Free energy of the spin-½ XY antiferromagnet in a field on the trilayer square lattice at T = 4

The infinite trilayer square lattice has sites A, B and C in each cell (x,y). The bonds are A–A(1,0), A–A(0,1), A–B, B–B(1,0), B–B(0,1), B–C, C–C(1,0), C–C(0,1) and their translates, where a bare letter means cell 0. Each site has Pauli matrices X, Y, Z, and H is the sum of XᵢXⱼ + YᵢYⱼ over bonds and −Zᵢ over sites. Bound f = −T ln tr e^(−H/T) per site.

Bounds are rounded outwards (lower ones down, upper ones up). Gaps and their scale Δ come from the printed numbers, and Δ is rounded up.

Cover the lattice with copies of a tile of N sites. The product of their Gibbs states gives Nf ≤ −T ln tr e^(−H_tile/T) + ⟨cut bonds⟩ (Gibbs–Bogoliubov). For a lower bound, put bonds related by H's symmetries in one class, and divide each coupling in the tile by the share of its class that the tiles keep. H is then the mean of that tiling's symmetric images, and as f is concave in H, Nf is at least the scaled tile's free energy.

The tile 1 = A, 2 = B, 3 = C has these levels, with Sᶻ = ΣZᵢ/2.
Sᶻ = ±1/2: on ↑↑↓, ↑↓↑, ↓↑↑, [0, 2, 0; 2, 0, 2; 0, 2, 0] gives −2√2, 0, 2√2
Sᶻ = ±3/2: 0
These are without the field, which adds −2 Sᶻ.
The trace is e^(0.96) + e^(3/4) + e^(0.46) + e^(1/4) + e^(−1/4) + … ≈ 9.853, and the cut bonds average zero, so f ≤ −3.0503. It lacks a class of bond, and so gives no lower bound.

The tile 1 = A(0,−1), 2 = B(0,−1), 3 = C(0,−1), 4 = A, 5 = B, 6 = C, repeated by (1,0) and (0,2), has these levels.
Sᶻ = 0: −9.069, −2 − 2√2, −4.301, −2√3 (×2), −3.354, −2 (×2), 2 − 2√2, −0.122, 0.122, −2 + 2√2, 2 (×2), 3.354, 2√3 (×2), 4.301, 2 + 2√2, 9.069
Sᶻ = ±1: the characteristic polynomial has the factor E⁴ − 72E² + 640, and the levels are −7.849, −2√6, −3.223, −2√2 (×2), 0 (×5), 2√2 (×2), 3.223, 2√6, 7.849
Sᶻ = ±2: on ↑↑↑↑↑↓, ↑↑↑↑↓↑, ↑↑↑↓↑↑, ↑↑↓↑↑↑, ↑↓↑↑↑↑, ↓↑↑↑↑↑, [0, 2, 0, 2, 0, 0; 2, 0, 2, 0, 2, 0; 0, 2, 0, 0, 0, 2; 2, 0, 0, 0, 2, 0; 0, 2, 0, 2, 0, 2; 0, 0, 2, 0, 2, 0] gives −2 − 2√2, −2, 2 − 2√2, −2 + 2√2, 2, 2 + 2√2
Sᶻ = ±3: 0
These are without the field, which adds −2 Sᶻ.
With them unrounded, the trace is e^(2.46) + e^(2.27) + e^(2.21) + e^(1.72) + 2e^(3/2) + … ≈ 116.19, so f ≤ −3.1701. Scaling 1–4, 2–5, 3–6 by 4 makes the trace e^(6.25) + e^(5.29) + e^(4.56) + e^(4.29) + e^(3.90) + … ≈ 1172.3, so f ≥ −4.7112.

These are the bounds from the most compact tiles found, with times that leave out that search.
N | bonds kept | f ≥ | f ≤ | time
3 | 2 of 8 | – | −3.0503 | 0.01 s
6 | 7 of 16 | −4.7112 | −3.1701 | 0.02 s
9 | 12 of 24 | −4.2980 | −3.2088 | 0.08 s
12 | 20 of 32 | −4.0053 | −3.2945 | 4 s

Now order the sites by y, then x, then letter. Give each a shield, a few earlier sites, and let h be its bonds to earlier sites plus its field. By strong subadditivity, f is at least the mean over sites of ⟨h⟩ − T[S(site and shield) − S(shield)]. Each term alone is at least −T ln λmax(R), where R is e^(−h/T) traced over the site.
A has the earlier neighbours A(−1,0), A(0,−1), and R has eigenvalues 2.063, 2.305, 2.348, 2.589. Its shield then grows by B(−1,0), B(0,−1), A(1,−1).
B has the earlier neighbours A, B(−1,0), B(0,−1), and R has eigenvalues 2.181 (×2), 2.202 (×2), 2.433, 2.499, 3.003, 3.026. Its shield then grows by C(−1,0), B(1,−1).
C has the earlier neighbours B, C(−1,0), C(0,−1), and R has eigenvalues 2.181 (×2), 2.202 (×2), 2.433, 2.499, 3.003, 3.026. Its shield then grows by C(1,−1), B(1,−1).
So −(4/3) ln(2.589 × 3.026 × 3.026) gives f ≥ −4.23. The Markov entropy decomposition instead minimizes that mean over density matrices that agree wherever their images under H's symmetries overlap, with shields grown to k sites. Its gap to the best tiling's f ≤ −3.2945 is given relative to Δ = 0.872, the most that the best lower bound lets f lie below −T ln 2.
k | unknown averages | f ≥ | gap/Δ | time
2 | 50 | −3.9536 | 76% | 0.4 s
3 | 71 | −3.8101 | 59% | 0.3 s
4 | 273 | −3.7216 | 49% | 1 s
5 | 939 | −3.6442 | 40% | 9 s

These are some uncertified averages in the density matrices that attain those bounds, with a dash where none of them holds the sites.
average | k = 2 | k = 3 | k = 5
⟨XX⟩ on A, A(1,0) | −0.368 | −0.358 | −0.313
⟨XX⟩ on A, B | −0.376 | −0.341 | −0.323
⟨XX⟩ on B, B(1,0) | −0.380 | −0.360 | −0.319
⟨Z⟩ on A | 0.162 | 0.168 | 0.176
⟨Z⟩ on B | 0.145 | 0.158 | 0.166
⟨XX⟩ on A, B(−1,0) | 0.550 | 0.308 | 0.240
⟨XX⟩ on A(−1,0), A(0,−1) | 0.558 | 0.541 | 0.255
⟨XX⟩ on A(0,−1), B(−1,0) | – | −0.424 | −0.262
⟨XX⟩ on B(−1,0), B(0,−1) | 0.550 | 0.567 | 0.274

With translations as the only lattice symmetry, k = 3 gives −3.8904. For comparison, the high-temperature series −T ln 2 − (19/6)T⁻¹ + (29/12)T⁻³ is no bound. It is set beside the bounds on f here.
T | k = 3 ≥ | tiles ≤ | series
16 | −11.347 | −11.225 | −11.288
8 | −6.061 | −5.813 | −5.936
4 | −3.811 | −3.294 | −3.526
2 | −3.243 | −2.341 | −2.668
1 | −3.262 | −2.123 | −1.443